Stretching zero-point energy of PCl₂

Consider the 2 bonds of PCl₂, leaving out all other motion: 1 and 2 are P–Cl (2.056 Å, a = 1.57 Å⁻¹). With Δrᵢ a bond's extension and aᵢ its Morse parameter, let xᵢ = aᵢΔrᵢ ∈ ℝ, pᵢ = −i∂/∂xᵢ and yᵢ = 1 − exp(−xᵢ). Wilson's kinetic matrix and B3LYP/def2-TZVPP force constants, rounded and without couplings under 0.4%, give symmetric matrices g and f. In cm⁻¹, H = p·gp + y·fy, with

p·gp = 2.53(p₁² + p₂²) − 0.6p₁p₂,
y·fy = 25000(y₁² + y₂²) + 6600y₁y₂.

Bound its lowest eigenvalue E. All claims are about this model, not about experiment.

Bounds, including any figure marked "at least" or "at most", are rounded outwards (lower ones down, upper ones up); within lower bounds, ε (even if exact) and d·η/2 are rounded up, and the bonds' energies down. The percentages below come from the printed numbers.

Uncoupled, each bond would be a Morse oscillator with energy √(gᵢᵢfᵢᵢ) − gᵢᵢ/4, in all 2·250.863 = 501.726. Since |2gᵢⱼpᵢpⱼ| ≤ ε(gᵢᵢpᵢ² + gⱼⱼpⱼ²) for ε = |gᵢⱼ|/√(gᵢᵢgⱼⱼ), and likewise for f, paying for the cross terms leaves the shares (0.881, 0.881) of the gᵢᵢ and (0.867, 0.867) of the fᵢᵢ. So E ≥ 2·219.24 = 438.48, and with one quantum in bond 1 the next level is at least 873.62.

Completing a square with any vector field F(x) gives p·gp ≥ div F − F·g⁻¹F. Take F = N(y − η) for a matrix N with diagonal d, so that div F = Σdᵢ(1 − yᵢ), and put η = f⁻¹d/2. What remains is a quadratic form, and

E ≥ tr N − d·η/2 whenever f − Nᵀg⁻¹N ⪰ 0.

For N = diag(247.8, 247.8) that matrix has the pivots 383, 4.34, and E ≥ 495.6 − 1.09. The choice N = √(gf) makes the matrix vanish. Its trace is half the sum of the harmonic frequencies 495.6, 502.4, which before their rounding is at least 499.0274. It has d = (249.51, 249.51) and η = (0.00441, 0.00441), whose unrounded values give d·η/2 ≤ 1.1000. A rounded version that passes the test exactly is N = [249.51, 1.7; 1.7, 249.51], which gives 497.920.

From above, take the product of exp(−bᵢ(1 − mᵢ)xᵢ + bᵢyᵢ), with b = (99.41, 99.41) and means ⟨y⟩ = m = (0.00444, 0.00444). Its energy is 250.39 (kinetic) + 250.37 (variances) + 1.12 (m·fm). Ritz's method multiplies it by polynomials in y. Each distance below is to the best opposite bound, 497.935031 or 497.935112, relative to the anharmonic correction 1.1000.

method | bound | distance | time
N diagonal | ≥ 494.51 | 311% | 20 ms
N full (4 entries) | ≥ 497.9274 | 0.70% | 1 ms
degree 0 (1 function) | ≤ 501.9 | 360% | 10 ms
degree 2 (6 functions) | ≤ 497.981 | 4.2% | 10 ms
degree 4 (15 functions) | ≤ 497.93582 | 0.072% | 20 ms
degree 6 (28 functions) | ≤ 497.935112 | 0.0074% | 10 ms

Temple's inequality, with the variance 0.03013 at degree 6 and the next level's bound 873.62, gives E ≥ 497.935031. That beats the full N. So 497.935031 ≤ E ≤ 497.935112 for PCl₂, and the uncoupled value is too high by at least 3.7.

Relative to the diagonal, bonds 1 and 2 are coupled by −0.119 in g and 0.132 in f, and their y's have correlation −0.125 in the Ritz state. Ignoring it costs at most 3.5 from below (N diagonal) and at most 4.0 from above (a product).

Gaps and ratios use the printed bounds unless stated. Intermediate decimals and uncertified values are each rounded from full precision. The final lower bound is from Temple's inequality. The rounded N that is printed proves less.